The order of the low levels of BeHeH⁵⁺ (isosceles triangle with apex angle 90°, R = 1 bohr)

Two electrons move in the continuum around fixed nuclei: He and H are each a distance R from Be, at an angle of 90°, where R = 1. In atomic units Ĥ = h₁ + h₂ + 1/r₁₂, with h = −∇²/2 − 2/r_He − 4/r_Be − 1/r_H. Energies omit the nuclear repulsion, 4/1 + 8/1 + 2/1.414 ≈ 13.414. The point group is Cs, with He at (0.73, 0, 0), Be at (−0.25, −0.20, 0) and H at (−0.45, 0.78, 0). Levels are numbered 1¹A′, 2¹A′, … in each sector. How much of their order can be proved?

Bounds are rounded outwards (lower ones down, upper ones up). Gaps come from the printed numbers.

The states of h below −1.14 are counted by the eigenvalues above 1 of its Birman–Schwinger kernel. Expanding that in 1950 Sturmians, with a bound on the rest, shows that eigenvalue number 31 is at most 0.961, so there are only 30: 20×a′ + 10×a″. Gaussian orbitals |i⟩ approximate those, and 5×a′ + 2×a″ more allow for correlation. Bounds on their residuals prove h ≥ Σ eᵢ|i⟩⟨i| − 1.14(1 − P), where P projects on all 37. These are the main ones used below, with their radius about the centre of charge, their mean inverse distance from each kind of centre (which shows where they sit) and their e:

orbital | √⟨r²⟩ | ⟨1/r_He⟩ | ⟨1/r_Be⟩ | ⟨1/r_H⟩ | e
1a′ | 0.518 | 1.06 | 3.95 | 1.01 | −11.062
2a′ | 0.904 | 2.29 | 1.28 | 0.77 | −6.141
3a′ | 1.05 | 0.85 | 1.20 | 1.61 | −4.924
1a″ | 1.09 | 0.90 | 1.18 | 0.82 | −4.389
4a′ | 1.4 | 0.68 | 1.16 | 0.70 | −3.873

Without repulsion a configuration has its bare energy, the sum of its e. A state with an electron outside P is only known to lie above −11.062 − 1.14 = −12.202, a ceiling on every bound from these orbitals. Bazley's projection restores part of the repulsion: by Cauchy–Schwarz, 1/r₁₂ is at least the operator that is (Q r₁₂ Q)⁻¹ on a set Q of configurations and 0 elsewhere, so that replacement lowers every level. Here Q holds all 1369 products, and the true Ĥ in the same space gives upper bounds (33 s). Each gap is relative to the level's distance below the one-electron ion at −11.052.

level | leading configuration (uncertified) | its bare energy | lower | upper | gap
1¹A′ | (1a′)² 98% | −11.062 − 11.062 = −22.124 | −20.017 | −19.786 | 2.6%
1³A′ | 1a′ 2a′ over 99% | −11.062 − 6.141 = −17.203 | −16.235 | −16.188 | 0.92%
2¹A′ | 1a′ 2a′ 97% | −11.062 − 6.141 = −17.203 | −16.046 | −15.921 | 2.6%
2³A′ | 1a′ 3a′ 98% | −11.062 − 4.924 = −15.986 | −15.012 | −14.976 | 0.92%
3¹A′ | 1a′ 3a′ 96% | −11.062 − 4.924 = −15.986 | −14.886 | −14.811 | 2.0%
1³A″ | 1a′ 1a″ 98% | −11.062 − 4.389 = −15.451 | −14.479 | −14.444 | 1.0%
1¹A″ | 1a′ 1a″ 95% | −11.062 − 4.389 = −15.451 | −14.377 | −14.308 | 2.1%
3³A′ | 1a′ 4a′ 97% | −11.062 − 3.873 = −14.935 | −14.078 | −14.047 | 1.0%
4¹A′ | 1a′ 4a′ 94% | −11.062 − 3.873 = −14.935 | −13.972 | −13.901 | 2.5%

The same calculation puts every other level at −13.301 or above, so exactly 5·1 + 4·3 = 17 states lie lower, counting each level's spin and spatial degeneracy. The proved order is 1¹A′ < 1³A′ < 2¹A′ < 2³A′ < 3¹A′ < 1³A″ < 1¹A″ < 3³A′ < 4¹A′.

Separate Temple–Lehmann bounds with correlated Gaussians narrow 1¹A′ to [−19.8005349, −19.8005029], 1³A′ to [−16.192216, −16.191831], 2¹A′ to [−15.9413, −15.9350], 3¹A′ to [−14.833, −14.819], 1³A″ to [−14.448653, −14.447890] and 4¹A′ to [−13.940, −13.912].

Where one configuration makes up at least half of both a triplet and a singlet of the same symmetry, the best of these enclosures test Hund's rule. The means are those of the pure configuration in each spin:

configuration | levels | ⟨r₁₂⟩ | ⟨1/r₁₂⟩ | singlet − triplet | lower level
1a′ 2a′ | 1³A′, 2¹A′ | 1.12, 1.02 | 1.02, 1.31 | [0.250531, 0.257216] | triplet
1a′ 3a′ | 2³A′, 3¹A′ | 1.13, 1.04 | 1.03, 1.24 | [0.143, 0.193] | triplet
1a′ 1a″ | 1³A″, 1¹A″ | 1.14, 1.05 | 1.04, 1.24 | [0.070890, 0.140653] | triplet
1a′ 4a′ | 3³A′, 4¹A′ | 1.29, 1.25 | 0.915, 1.11 | [0.107, 0.166] | triplet